A moment hierarchy for spins 2 on a wheel of 14 with spokes to alternate sites

All 15 sites have spin s = 2. H = Σ J Sᵢ·Sⱼ over 21 bonds:
J = 2 on 1–2, 1–14, 2–3, 3–4, 4–5, 5–6, 6–7, 7–8, 8–9, 9–10, 10–11, 11–12, 12–13, 13–14
J = 1 on 1–15, 3–15, 5–15, 7–15, 9–15, 11–15, 13–15
It has 3.1×10¹⁰ states and 14 site symmetries. Enclose its ground-state energy E₀.

Bounds are rounded outwards (lower ones down, upper ones up). Gaps and percentages come from the printed bounds.

Luttinger–Tisza. As a matrix, J + diag(μ) ⪰ 0 for μ = 5 on {1,3,5,7,9,11,13}, 4 on {2,4,6,8,10,12,14} and 7 on {15}. Then H + ½Σ μSᵢ² is a sum of squares, and E₀ ≥ −½Σ μ s(s+1) = −½(7×5×6 + 7×4×6 + 7×6) ≥ −210.00. With s² instead, unentangled states have ⟨H⟩ ≥ −140.00.

Or split H into solvable pieces and their symmetry images, and add up the minima. S(A) sums the spins on the sites A:
  S₁·S(2,14,15) ≥ −2×(6 + 1) = −14 [7 images]
  S₁·S(2,14) ≥ −2×(4 + 1) = −10 [7 images]
Pairs in several pieces get their full J: 2×1 = 2 on 1–2 (and pairs equivalent by symmetry). So E₀ ≥ −7×14 − 7×10 = −168. Luttinger–Tisza's optimum would make S₁·S(2,14,15) ≈ −18.0, below its minimum.

Matrix-product states of spin 2 keeping 10, 30, 100 and 300 multiplets (16 s) certify E₀ ≤ −159.18, −159.97, −160.023 and −160.023. From below, minimize ⟨H⟩ over moments that obey ⟨O†O⟩ ≥ 0 for O in a growing span of operators, and two commutator conditions that any ground state meets. Quadratics are Sᵢ·Sⱼ, Sᵢ×Sⱼ and the symmetric traceless tensors SᵢᵃSⱼᵇ (also with i = j). Gaps are relative to the best trial energy, −160.023:
  the identity and the 15 spins, which is Luttinger–Tisza with the best μ (12 moments, <0.1 s): E₀ ≥ −210.00, gap 31%
  + quadratics on the 21 bonds (91 moments, 0.1 s): E₀ ≥ −162.27, gap 1.4%
  + quadratics on 56 pairs within distance 2 (292 moments, 0.3 s): E₀ ≥ −160.70, gap 0.42%
  + quadratics on all 105 pairs (456 moments, 0.9 s): E₀ ≥ −160.53, gap 0.32%
  + ⟨[H, Sᵢ·Sⱼ×Sₖ]⟩ = 0 (456 moments, 0.7 s): E₀ ≥ −160.51, gap 0.30%
  + ⟨[O†, [H, O]]⟩ ≥ 0 (456 moments, 2 s): E₀ ≥ −160.41, gap 0.24%
  + Sᵢ(Sⱼ·Sₖ) and Sᵢ·Sⱼ×Sₖ on connected sites (1448 moments, 5 s): E₀ ≥ −160.070, gap 0.029%
So −10.6714 ≤ E₀/15 ≤ −10.6682. Entanglement gains at least −140 + 160.023 = 20.023, and the enclosure's width, 0.047, is 0.23% of that.

The quadratics gain 49.47 in reaching −160.53. That bound falls to −164.05 (7% of the gain lost) without Sᵢ·Sⱼ, falls to −190.08 (60% of the gain lost) without Sᵢ×Sⱼ and barely changes without the tensors.

Uncertified mean ⟨Sᵢ·Sⱼ⟩ in the last relaxation (trial state in brackets), for 77 of the 105 pairs:
  distance 1: −4.71 (−4.71) on 14 pairs like 1–2, −4.01 (−4.01) on 7 pairs like 1–15
  distance 2: 3.70 (3.70) on 7 pairs like 1–3, 3.33 (3.33) on 7 pairs like 1–5, 3.24 (3.25) on 7 pairs like 1–7, 3.70 (3.70) on 7 pairs like 2–4, 3.74 (3.74) on 7 pairs like 2–15
  distance 3: −3.50 (−3.50) on 14 pairs like 1–4
  distance 4: 3.33 (3.33) on 7 pairs like 2–6
The pieces' gap of 5.0% arises as the trial state's unrounded correlations give S₁·S(2,14,15) ≈ −13.44 against −14 and S₁·S(2,14) ≈ −9.43 against −10.

With ⟨H⟩ at most the trial energy, quadratics and commutators certify that in any ground state ⟨Sᵢ·Sⱼ⟩, averaged over the 7 pairs like 1–15, is in [−4.06, −3.91], out of [−6, 4]. Likewise 5.4 ≤ S(S+1) ≤ 7.4, so the total spin is 2. As no loop is frustrated, Lieb–Mattis agrees.